Rydberg blockade on a 16-site patch of the honeycomb lattice, at detuning Δ = 2

16 atoms sit on a triangular grid of spacing 1 (dots are empty):
 1   .   .   .   .
   2   3   .   .   .
 4   .   5   6   .
   7   8   .   9  10
11   .  12  13   .
  14  15   .   .   .
16   .   .   .   .
A radius of 2.3 blockades 54 pairs. No such pair may be doubly excited. In units of half the Rabi frequency, H = −Σ σˣᵢ − Δk on the allowed configurations, where k counts excited atoms and Δ = 2. Bound the lowest energy E₀.

Bounds, including those on Hψ/ψ, ⟨k⟩ and the cliques' levels, are rounded outwards (lower ones down, upper ones up). Widths come from the printed bounds.

Keeping the blockade only inside the cliques {1,2,3,4}, {5,7,8,12}, {6,9,10,13}, {11,14,15,16} enlarges the space, which can only lower the energy. Each clique is then a superatom whose drive grows as √size, with lowest level −(2 + √(4 + 4×4))/2 > −3.237, so E₀ ≥ −4×3.237 = −12.948.

Off-diagonal elements are ≤ 0, so E₀ ≥ min Hψ/ψ for any ψ > 0 (Barta). The N(k) configurations with k excitations leave at most F(k) atoms free to be excited. Take ψ = 0.81ᵏ. Then Hψ/ψ (last column) is lowest for an excited set that leaves the most free:
k | N | such a set | its free atoms | F | −k/0.81 − 2k − 0.81F ≥
0 | 1 | {} | {1…16} | 16 | −12.96
1 | 16 | {1} | {5…16} | 12 | −12.96
2 | 66 | {1,10} | {5,7,8,11,12,14,15,16} | 8 | −12.95
3 | 82 | {1,5,10} | {11,14,15,16} | 4 | −12.95
4 | 13 | {1,5,10,11} | {} | 0 | −12.94
So this ψ gives E₀ ≥ −12.96. From above, ψ = 0.95ᵏ weights the rows by N×0.9025ᵏ ≈ 1, 14.4, 53.8, 60.3, 8.62. The unrounded weights give ⟨k⟩ ≥ 2.442, so E₀ ≤ −(2 + 2/0.95)⟨k⟩ ≤ −10.02.

Now let ψ be any function of k. Barta gives E₀ ≥ −12.95 if every ratio r(k) = ψ(k+1)/ψ(k) has F(k)r(k) ≤ 12.95 − 2k − k/r(k−1). Rounding each down:
  r(0) = 12.95/16 → 0.809
  r(1) = (12.95 − 2 − 1/0.809)/12 → 0.809
  r(2) = (12.95 − 4 − 2/0.809)/8 → 0.809
  r(3) = (12.95 − 6 − 3/0.809)/4 → 0.81
and finally 12.95 − 8 − 4/0.81 ≈ 0.012 ≥ 0. This is a tridiagonal eigenproblem with squared off-diagonals (k+1)F(k) = 16, 24, 24, 16. Rayleigh's upper bound replaces F(k) by its mean (k+1)N(k+1)/N(k), giving 16, 2²×66/16 ≈ 16.5, 3²×82/66 ≈ 11.2, 4²×13/82 ≈ 2.54.

Or each excited atom brings its own factor:
atoms | neighbours | factor | true occupation ≈
1, 10, 16 | 1: {2,3,4} | 1.4 | 0.66
2, 9, 14 | 2: {1,3,4,5,7,8} | 0.54 | 0.04
3, 4, 6, 11, 13, 15 | 3: {1,2,4…8} | 0.54 | 0.04
5, 7, 12 | 5: {2,3,4,6,7,8,9,12,13} | 0.94 | 0.20
8 | 8: {2…7,9,11…15} | 0.45 | 0.06
Of the 178 configurations, none is worse than the first of these three:
  {1,8,10,16} excited, none free: −8 − 3/1.4 − 1/0.45 ≥ −12.366
  {1,5,10,11} excited, none free: −8 − 2/1.4 − 1/0.94 − 1/0.54 ≥ −12.345
  {1,5,10,14} excited, none free: −8 − 2/1.4 − 1/0.94 − 1/0.54 ≥ −12.345
So E₀ ≥ −12.366, against −12.96 with one factor.

Barta's and Rayleigh's bounds, each optimized separately, with parameters counted after symmetry and widths relative to the 3.0182 that driving provably gains below −8:
  ψ(k), from the two tridiagonal eigenvalues (4 parameters): [−12.9443, −10.1871], 91%
  a factor per excited atom (5 parameters): [−12.3417, −10.8823], 48%
  × a function of k (8 parameters): [−11.7916, −10.8994], 30%
  × a factor per free atom (12 parameters): [−11.3214, −11.0025], 11%
  × pair factors at distance 2 in the blockade graph (20 parameters): [−11.2604, −11.0043], 8.5%
  eigenvector (all 178 configurations): [−11.0183, −11.0182]

Eigenvectors also give E₀ ≥ −10.2831 at Δ = 1.75 and −11.7903 at 2.25. By concavity in Δ, the ground state's ⟨k⟩ lies between 4(11.0182 − 10.2831) = 2.9404 and 4(11.7903 − 11.0182) = 3.0884.